Three quarks of masses 1, 8 and 15 with a Coulomb strength of 0.1

In the 3D continuum (ħ = 1), with no exchange symmetry imposed, H = p₁²/2 + p₂²/16 + p₃²/30 + Σ (rᵢⱼ − 1/(10rᵢⱼ)). Bound the lowest energy E at zero total momentum.

Final and intermediate bounds are rounded outwards (lower ones down, upper ones up), with their coefficients rounded in the safe direction. Gaps come from the printed numbers.

1. Sharing the kinetic energy. Each of these momenta is conjugate to its pair's separation, and is squared using p₁ + p₂ + p₃ = 0:
k₁₂ = 0.8p₁ − p₂/5, k₁₂² = 0.8p₁² + p₂²/5 − 0.16p₃²
k₁₃ = 5p₁/6 − p₃/6, k₁₃² = 5p₁²/6 − 5p₂²/36 + p₃²/6
k₂₃ = p₂/2 − p₃/2, k₂₃² = −p₁²/4 + p₂²/2 + p₃²/2
The kinetic energy is at least 0.335k₁₂² + 0.3k₁₃² + 0.0738k₂₃², term by term:
p₁²: 0.8·0.335 + (5/6)·0.3 − (1/4)·0.0738 ≤ 1/2
p₂²: 0.2·0.335 − (5/36)·0.3 + (1/2)·0.0738 ≤ 1/16
p₃²: −0.16·0.335 + (1/6)·0.3 + (1/2)·0.0738 ≤ 1/30

2. The pairs. H is at least the sum of three pair Hamiltonians, each its ak² plus its potential. If φu > 0 and Q = r(h − ε)(φu)/φ ≥ 0, then h ≥ ε, by Barta's inequality. The polynomial u is the series solution of Q = 0, cut off and rounded down.
As 0.335 ≥ 1/2.99, pair 12 is at least h/2.99, with h = −∇² − 0.299/r + 2.99r.
ε = 4.35, φ = exp(−2.8r): Q = −ru″ − (2 − 5.6r)u′ + (5.301 − 12.19r + 2.99r²)u.
Then u = 1 + 2.65r + 2.78r² + 1.37r³ gives Q ≥ 0.001 + 0.01765r + 0.1192r² + 4.313r³ − 8.389r⁴ + 4.096r⁵ ≥ 0, as 8.389² ≤ 4·4.313·4.096.
As 0.3 ≥ 1/3.34, pair 13 is at least h/3.34, with h = −∇² − 0.334/r + 3.34r.
ε = 4.65, φ = exp(−3r): Q = −ru″ − (2 − 6r)u′ + (5.666 − 13.65r + 3.34r²)u.
Then u = 1 + 2.83r + 3.22r² + 1.79r³ gives Q ≥ 0.006 + 0.04478r + 0.1150r² + 7.861r³ − 13.68r⁴ + 5.978r⁵ ≥ 0, as 13.68² ≤ 4·7.861·5.978.
As 0.0738 ≥ 1/13.6, pair 23 is at least h/13.6, with h = −∇² − 1.36/r + 13.6r.
ε = 10.15, φ = exp(−4.9r): Q = −ru″ − (2 − 9.8r)u′ + (8.44 − 34.16r + 13.6r²)u.
Then u = 1 + 4.22r + 7.13r² + 5.78r³ gives Q ≥ 0.0328r + 0.01r² + 32.54r³ − 100.5r⁴ + 78.60r⁵ ≥ 0, as 100.5² ≤ 4·32.54·78.60.
So E ≥ 4.35/2.99 + 4.65/3.34 + 10.15/13.6 ≥ 3.593.

3. A Gaussian. Take ψ = exp(−(r₁₂² + r₁₃² + 5r₂₃²)/2), and read its coefficients as conductances, with Laplacian
L = [2, −1, −1; −1, 6, −5; −1, −5, 6].
With node 3 grounded, its inverse is [6, 1; 1, 2]/11.
The resistances Rᵢⱼ are 6 (12), 6 (13) and 2 (23), over 11. Each component of rᵢⱼ has the variance Rᵢⱼ/2, so ⟨r⟩ = 2√(R/π) and ⟨1/r⟩ = 2/√(πR), while ⟨pᵢ²⟩ = 3Lᵢᵢ/2. The kinetic energy is (3/4)(2 + 6/8 + 6/15) = 2.3625, Σ⟨1/r⟩ = 2√(11/π)·(1/√6 + 1/√6 + 1/√2) ≥ 5.7019, and Σ⟨r⟩ = 2(√6 + √6 + √2)/√(11π) ≤ 2.1479.

4. The upper bound. Stretching that state by t gives ⟨H⟩ ≤ 2.3625/t² + 2.1479t − 0.57019/t. At t = 1.23, E ≤ 3.740.

Result: 3.593 ≤ E ≤ 3.740. The gap is 9.4% of the trial state's kinetic energy, 2.3625/1.23² ≈ 1.56. Exact pair levels, which guided each ε, would give 3.703, and a basis of Gaussians gives 3.716 (both uncertified).

Second case. With no exchange symmetry imposed, H = p₁²/2 + p₂²/16 + p₃²/30 + Σ (rᵢⱼ − 1/(4rᵢⱼ)).

1. Sharing the kinetic energy.
k₁₂ = 5p₁/6 − p₂/6, k₁₂² = 5p₁²/6 + p₂²/6 − 5p₃²/36
k₁₃ = 7p₁/8 − p₃/8, k₁₃² = 7p₁²/8 − 7p₂²/64 + p₃²/8
k₂₃ = p₂/2 − p₃/2, k₂₃² = −p₁²/4 + p₂²/2 + p₃²/2
The kinetic energy is at least 0.319k₁₂² + 0.291k₁₃² + 0.0823k₂₃², term by term:
p₁²: (5/6)·0.319 + (7/8)·0.291 − (1/4)·0.0823 ≤ 1/2
p₂²: (1/6)·0.319 − (7/64)·0.291 + (1/2)·0.0823 ≤ 1/16
p₃²: −(5/36)·0.319 + (1/8)·0.291 + (1/2)·0.0823 ≤ 1/30

2. The pairs.
As 0.319 ≥ 1/3.14, pair 12 is at least h/3.14, with h = −∇² − 0.785/r + 3.14r.
ε = 3.89, φ = exp(−3r): Q = −ru″ − (2 − 6r)u′ + (5.215 − 12.89r + 3.14r²)u.
Then u = 1 + 2.607r + 2.724r² + 1.369r³ gives Q ≥ 0.001 + 0.003505r + 0.00143r² + 4.8549r³ − 9.0931r⁴ + 4.2986r⁵ ≥ 0, as 9.0931² ≤ 4·4.8549·4.2986.
As 0.291 ≥ 1/3.44, pair 13 is at least h/3.44, with h = −∇² − 0.86/r + 3.44r.
ε = 4.06, φ = exp(−3.1r): Q = −ru″ − (2 − 6.2r)u′ + (5.34 − 13.67r + 3.44r²)u.
Then u = 1 + 2.67r + 2.856r² + 1.467r³ gives Q ≥ 0.0058r + 0.00254r² + 5.2632r³ − 10.230r⁴ + 5.0464r⁵ ≥ 0, as 10.230² ≤ 4·5.2632·5.0464.
As 0.0823 ≥ 1/12.2, pair 23 is at least h/12.2, with h = −∇² − 3.05/r + 12.2r.
ε = 5.32, φ = exp(−5.1r): Q = −ru″ − (2 − 10.2r)u′ + (7.15 − 31.33r + 12.2r²)u.
Then u = 1 + 3.57r + 5.10r² + 3.40r³ gives Q ≥ 0.01 + 0.0095r + 0.0569r² + 12.12r³ − 44.31r⁴ + 41.48r⁵ ≥ 0, as 44.31² ≤ 4·12.12·41.48.
So E ≥ 3.89/3.14 + 4.06/3.44 + 5.32/12.2 ≥ 2.855.

3. A Gaussian. Take ψ = exp(−(2r₁₂² + 2r₁₃² + 11r₂₃²)/2), and read its coefficients as conductances, with Laplacian
L = [4, −2, −2; −2, 13, −11; −2, −11, 13].
With node 3 grounded, its inverse is [13, 2; 2, 4]/48.
The resistances Rᵢⱼ are 13 (12), 13 (13) and 4 (23), over 48. The kinetic energy is (3/4)(4 + 13/8 + 13/15) = 4.86875, Σ⟨1/r⟩ = 2√(48/π)·(1/√13 + 1/√13 + 1/√4) ≥ 8.2452, and Σ⟨r⟩ = 2(√13 + √13 + √4)/√(48π) ≤ 1.5002.

4. The upper bound. Stretching that state by t gives ⟨H⟩ ≤ 4.8688/t² + 1.5002t − 2.0613/t. At t = 1.6, E ≤ 3.014.

Result: 2.855 ≤ E ≤ 3.014. The gap is 8.4% of the trial state's kinetic energy, 4.86875/1.6² ≈ 1.90. Exact pair levels would give 2.935, and a basis of Gaussians gives 2.956 (both uncertified).